Proving the ground-state spin of ions of spin 1 and 3/2 bridged by a radical ligand as the crystal field varies

The cluster has six orbitals and six electrons, with model parameters in eV:
- ion A: orbitals d₁ and d₂ at ε = −8.5; U = 6, J = 1
- ligand L: orbital π at ε = −0.5; U = 3
- ion B: orbitals d₁, d₂ and d₃ at ε = −12.5; U = 6, J = 1
Each atom has Σ εᵢnᵢ + U Σ nᵢ↑nᵢ↓, plus Kanamori's (U − 5J/2)nᵢnⱼ − 2J Sᵢ·Sⱼ + J(c†ᵢ↑c†ᵢ↓cⱼ↓cⱼ↑ + h.c.) for each pair of its orbitals. The hopping −t Σσ (c†ᵢσ cⱼσ + h.c.) has t = 0.2 for A(d₁)–L(π) and B(d₁)–L(π).

Let H(λ) be this Hamiltonian with λ eV added to the levels of A(d₂) and B(d₂). E(S) is the finite model's lowest energy with six electrons and total spin S. Which spin is lowest at each point of 3 ≤ λ ≤ 5?

Lower bounds are rounded down, intervals where the spin is proved are rounded inwards, and those that contain a crossing outwards. Percentages come from the printed intervals.

Values on a grid prove nothing in between, but each E is a minimum of functions linear in λ, and so is concave. It therefore lies above the chord through any two lower bounds, between their points, and below the straight line ⟨H(λ)⟩ of any one trial state, whose slope is that state's occupation of the raised orbitals. The lower bounds below come from verified Cholesky factorizations (the numbers of multiplets are 175 for S = 0 and 189 for S = 1; 0.3 s in all), and the lines from the lowest state at each point, rounded upwards.

λ | E(0) ≥ | line above E(0) | E(1) ≥ | line above E(1) | other spins ≥
3 | −37.0324 | −43.0323 + 2.0001λ | −37.2026 | −40.3564 + 1.0514λ | −37.1701
3.6 | −36.3719 | −36.6378 + 0.0739λ | −36.5766 | −40.3077 + 1.0365λ | −36.5441
3.85 | −36.3545 | −36.6051 + 0.0652λ | −36.3181 | −40.2915 + 1.0321λ | −36.2856
4 | −36.3451 | −36.5873 + 0.0606λ | −36.2618 | −36.5003 + 0.0597λ | −36.1309
5 | −36.2962 | −36.4936 + 0.0396λ | −36.2137 | −36.4075 + 0.0388λ | −35.1069

The lines above E(0) from λ = 4 and 5 meet at λ ≈ 4.462, at a height of −36.3169. The nearest rival chord, under E(1), is at −36.2396 there and clears both ends too, so S = 0 on that whole interval. Between λ = 3.6 and 3.85, the chord under E(0) minus the line −40.3077 + 1.0365λ above E(1) goes from 0.2044 to −0.037325, which gives S = 1 from 3.6 up to 3.811. Between λ = 3.85 and 3.6, the chord under E(1) minus the line −36.6051 + 0.0652λ above E(0) goes from 0.03598 to −0.20622, which gives S = 0 from 3.85 down to 3.8129. The points were chosen one at a time, each near the middle of a long stretch that was still open. Using every interval's chords and the lines from its two ends, they decide this much:

point added | proved | share of the range left open
3 and 5 | S = 1 on (3, 3.24); S = 0 on (4.82, 5) | 79%
4 | S = 1 on (3, 3.46); S = 0 on (3.91, 5) | 23%
3.6 | S = 1 on (3, 3.81); S = 0 on (3.89, 5) | 4.0%
3.85 | S = 1 on (3, 3.8119); S = 0 on (3.8129, 5) | 0.050%

The triplet and the singlet cross somewhere in 3.8119 ≤ λ ≤ 3.8129. At λ = 3.85 their lines' slopes are 1.0321 and 0.0652, so raising λ favours the singlet.